Glauber dynamics of the Ising model with mixed couplings on the breathing pyrochlore lattice

Every site of the breathing pyrochlore lattice (each site has 3 up-tetrahedron bonds and 3 down-tetrahedron bonds) has a spin + or −. A configuration's weight has a factor 3/2 per up-tetrahedron bond with equal spins and 3/4 per down-tetrahedron bond with equal spins. At rate 1 each site is redrawn given the rest. Bound the generator's least nonzero decay rate Δ, for all large periodic systems whose sides are multiples of 6 cells.

All bounds and ranges are rounded outwards (lower limits down, upper ones up). The percentage width comes from the printed bounds.

Dobrushin's bound. A one-site difference between two coupled copies heals at rate 1. It spreads to a neighbour no faster than its influence, the total variation by which it changes that neighbour's law. So Δ ≥ 1 − Σ influence. Throughout, outside neighbours are treated as independent, even if shared or adjacent, which only adds cases. A site's law, as one neighbour (the partner) changes, with one row for each value of its odds:
other neighbours | odds +:− without the partner | P(+) if the partner is +, − | influence (decimals rounded up)
up-tetrahedron bond (largest only):
up-tetrahedron ++, down-tetrahedron +++ | 243:256 | 729/1241, 81/209 | 0.1999
up-tetrahedron ++, down-tetrahedron ++− | 27:16 | 81/113, 9/17 | 360/1921
up-tetrahedron +−, down-tetrahedron +++ | 27:64 | 81/209, 9/41 | 1440/8569
up-tetrahedron +−, down-tetrahedron ++− | 3:4 | 9/17, 1/3 | 10/51
up-tetrahedron +−, down-tetrahedron +−− | 4:3 | 2/3, 8/17 | 10/51
up-tetrahedron +−, down-tetrahedron −−− | 64:27 | 32/41, 128/209 | 1440/8569
up-tetrahedron −−, down-tetrahedron +−− | 16:27 | 8/17, 32/113 | 360/1921
up-tetrahedron −−, down-tetrahedron −−− | 256:243 | 128/209, 512/1241 | 0.1999
down-tetrahedron bond (largest only):
up-tetrahedron +++, down-tetrahedron ++ | 243:128 | 729/1241, 81/113 | 0.1294
up-tetrahedron ++−, down-tetrahedron ++ | 27:32 | 81/209, 9/17 | 504/3553
up-tetrahedron ++−, down-tetrahedron +− | 3:2 | 9/17, 2/3 | 7/51
up-tetrahedron ++−, down-tetrahedron −− | 8:3 | 2/3, 32/41 | 14/123
up-tetrahedron +−−, down-tetrahedron ++ | 3:8 | 9/41, 1/3 | 14/123
up-tetrahedron +−−, down-tetrahedron +− | 2:3 | 1/3, 8/17 | 7/51
up-tetrahedron +−−, down-tetrahedron −− | 32:27 | 8/17, 128/209 | 504/3553
up-tetrahedron −−−, down-tetrahedron −− | 128:243 | 32/113, 512/1241 | 0.1294
With the largest influences rounded up, 1 − (3·0.1999 + 3·0.1419) is about −0.025, so it fails.

Pairs. Minus the generator is a sum H of projectors hₓ = 1 − (conditional average over site x), which commute unless adjacent, so H² ≥ H + Σ{h,h′} over bonds. Also {h,h′} ≥ −c(h + h′), with c the two sites' maximal correlation given the rest. The largest distinct values:
bond | their odds without each other | joint weights | c²
up-tetrahedron | 243:256, 243:256 | [[59049,41472], [41472,65536]] | 0.03995
down-tetrahedron | 27:32, 27:32 | [[729,1152], [1152,1024]] | 580608²/(1881·2176·1881·2176) = 0.02012
So the largest c on each bond equals the largest influence, and this gains nothing on Dobrushin.

The coefficient of h may depend on the other sites, which h leaves alone. An exact check shows {h,h′} + ah + a′h′ ≥ 0 with these a, listed by the site's odds without its partner, for partner +, −:
up-tetrahedron bond: 243:256 → 0.185, 0.216; 256:243 → 0.216, 0.185; 27:16 → 0.208, 0.177; 27:64 → 0.143, 0.239; 64:27 → 0.239, 0.143; 3:1 → 0.223, 0.133; 16:3 → 0.236, 0.091; 3:4 → 0.184, 0.215; 4:3 → 0.215, 0.184; 3:16 → 0.091, 0.236; 16:27 → 0.177, 0.208; 1:3 → 0.133, 0.223
down-tetrahedron bond: 243:128 → 0.133, 0.129; 27:8 → 0.101, 0.108; 27:32 → 0.15, 0.137; 32:27 → 0.137, 0.15; 128:243 → 0.129, 0.133; 6:1 → 0.07, 0.082; 8:3 → 0.11, 0.128; 8:27 → 0.108, 0.101; 3:2 → 0.136, 0.141; 3:8 → 0.128, 0.11; 2:3 → 0.141, 0.136; 1:6 → 0.082, 0.07
Over its bonds, a site's a add up, for example, to 3·0.208 + 0.129 + 2·0.101 = 0.955 amid up-tetrahedron +++, down-tetrahedron ++−; 0.216 + 2·0.143 + 3·0.15 = 0.952 amid up-tetrahedron ++−, down-tetrahedron +++; 0.177 + 2·0.184 + 0.137 + 2·0.136 = 0.954 amid up-tetrahedron ++−, down-tetrahedron ++−; 0.133 + 2·0.215 + 0.11 + 2·0.141 = 0.955 amid up-tetrahedron ++−, down-tetrahedron +−−; 2·0.215 + 0.133 + 0.11 + 2·0.141 = 0.955 amid up-tetrahedron +−−, down-tetrahedron ++−; 2·0.184 + 0.177 + 0.137 + 2·0.136 = 0.954 amid up-tetrahedron +−−, down-tetrahedron +−−; 0.216 + 2·0.143 + 3·0.15 = 0.952 amid up-tetrahedron +−−, down-tetrahedron −−−. The largest possible sum is 0.955, so Δ ≥ 0.045.

Clusters. A semidefinite program shares the products in H² among the bonds and the connected sets of k sites, so that each set's Σb{h,h′} + Σah is ≥ 0 for every boundary. Then Δ ≥ 1 − Σa, summed over the sets that contain a site.
k | shapes | boundary cases | Δ ≥ (each a constant) | Δ ≥ (each a depends on the neighbours) | unknowns in the latter | seconds
2 | 2 | 156 | fails (≈ −0.025) | 0.0496 | 48 | 0.09
3 | 3 | 1692 | 0.213 | 0.270 | 185 | 3
Without the positive products of non-neighbours, k = 3 gives 0.270.

Upper bound. Δ ≤ ⟨H²⟩/⟨H⟩ for any test function. Take Σεₓuₓ, with u = 1, −1 on +, − and ε having phases in multiples of π/3 whose differences have mean cosine 1 on up-tetrahedron bonds and −1/3 on down-tetrahedron bonds (averaging over the pattern's symmetric images gives every such bond that mean). With dₓ = hₓuₓ, the ratio is 1 + 2Σ_bonds Re(ε*ε′)⟨dd′⟩/Σ_sites |ε|²⟨d²⟩. Each average lies between its extremes over all boundary conditions of a surrounding patch:
patch | ⟨d²⟩ | ⟨dd′⟩ up-tetrahedron | ⟨dd′⟩ down-tetrahedron | Δ ≤
10 sites (0.03 s) | 0.698 to 0.843 | −0.152 to −0.112 | 0.075 to 0.102 | 0.513
14 sites (0.05 s) | 0.723 to 0.834 | −0.148 to −0.118 | 0.077 to 0.101 | 0.484
20 sites (1 s) | 0.753 to 0.824 | −0.147 to −0.125 | 0.08 to 0.101 | 0.448
Per cell, the last is 1 + (−12·0.125 − 4·0.08)/(4·0.824). So 0.270 ≤ Δ ≤ 0.448, a width of 40% of the upper bound.